Barta's bound for the XXZ model on a 13-site fragment of the honeycomb lattice

For 13 spins 1/2, H = Σ (SᵢˣSⱼˣ + SᵢʸSⱼʸ + 0.5 SᵢᶻSⱼᶻ) over 13 bonds: 1–3, 2–3, 2–5, 4–5, 4–7, 5–8, 6–7, 7–9, 8–10, 9–10, 10–11, 11–12, 12–13. Bound the lowest energy E with total Sᶻ = 1/2, and the step from E to the lowest energy with Sᶻ = 3/2.

Bounds are rounded outwards (lower ones down, upper ones up) unless marked “about”, and the stars' minima are rounded down. Errors and the step's range come from the printed bounds.

Rotating the sublattice {3,5,7,10,12} by π about z (Marshall) makes every exchange element −1/2, so E ≥ min Hψ/ψ for any ψ > 0 on the 1716 configurations with 6 spins down. If a counts antiparallel bonds, ψ = 1 has Hψ/ψ = 1.625 − 0.75a. As a is at most 12 and averages 13×2×6×7/(13×12) = 7, −7.375 ≤ E ≤ −3.625.

Take ψ = tᵃ with t = 1.29. Exchanging an antiparallel bond's spins adds −½t^(the change in a) to the diagonal energy. The worst configuration at each a:
a | configurations | down spins of the worst | Hψ/ψ
12 | 5 | {1,2,5,7,10,12} | −1.375 − ½(1 + 4t⁻¹ + 2t⁻² + 5t⁻³) ≥ −5.191
11 | 28 | {3,4,5,6,10,12} | −1.125 − ½(t + 1 + 5t⁻¹ + 2t⁻² + 2t⁻³) ≥ −5.275
10 | 95 | {3,5,6,8,9,12} | −0.875 − ½(2t + 2 + 5t⁻¹ + t⁻²) ≥ −5.404
9 | 211 | {1,2,5,7,9,12} | −0.625 − ½(t³ + t + 3 + 4t⁻¹) ≥ −5.394
8 | 334 | {3,4,6,8,10,11} | −0.375 − ½(t³ + t² + t + 2 + 3t⁻¹) ≥ −5.089
7 | 375 | {1,4,5,6,8,12} | −0.125 − ½(2t³ + 2t + 2 + t⁻¹) ≥ −4.950
6 | 320 | {2,3,6,9,10,11} | 0.125 − ½(2t³ + t² + 2t + 1) ≥ −4.644
5 | 223 | {1,4,5,8,10,11} | 0.375 − ½(3t³ + t² + t) ≥ −4.323
4 | 91 | {1,2,3,9,10,11} | 0.625 − ½(3t³ + t²) ≥ −3.428
3 | 31 | {1,2,3,6,7,9} | 0.875 − ½(3t³) ≥ −2.346
2 | 3 | {1…5,8} | 1.125 − ½(2t³) ≥ −1.022
So E ≥ −5.404. Raising t worsens the row a = 9, and lowering it a = 10. Numerically, those values of a hold 27% and 26% of the true state's weight.

For comparison, a star of d bonds with Sᶻ = m has its lowest level at −Δ/4 − ½√((d+1)²/4 + (Δ² − 1)m²) if |m| ≤ (d − 1)/2, where Δ = 0.5 is the zz coupling. Its polarized states, at Δd/4, lie higher. H is the sum of the stars of 2 and 3 bonds around {3,5,7,10,12}, with the minima −0.125 − ½√(1.5² − 0.75×0.5²) and −0.125 − 4/4, so E ≥ −2×0.844 − 3×1.125 = −5.063.

The eigenvector certifies −4.71118 ≤ E ≤ −4.71117. Barta's and Rayleigh's bounds, each optimized, with parameters counted after symmetry and errors relative to that upper end:
  tᵃ (1 parameter): −5.401 (15%) and −4.511 (4.2%)
  a factor per bond and site (14 parameters): −5.128 (8.8%) and −4.611 (2.1%)
  + pairs at distance 2 (23 parameters, 0.2 s): −4.919 (4.4%) and −4.693 (0.39%)
  + all pairs (42 parameters, 0.4 s): −4.811 (2.1%) and −4.7066 (0.097%)
Rayleigh's best t is about 1.458, and at its unrounded value Barta's bound is about −6.1.

With 5 spins down, such functions give [−4.672, −4.558]. So by them alone the step lies between −4.672 + 4.7066 = 0.0346 and −4.558 + 4.811 = 0.253. That sector's eigenvector certifies [−4.57224, −4.57223], and the two eigenvectors narrow the difference to [0.13893, 0.13895].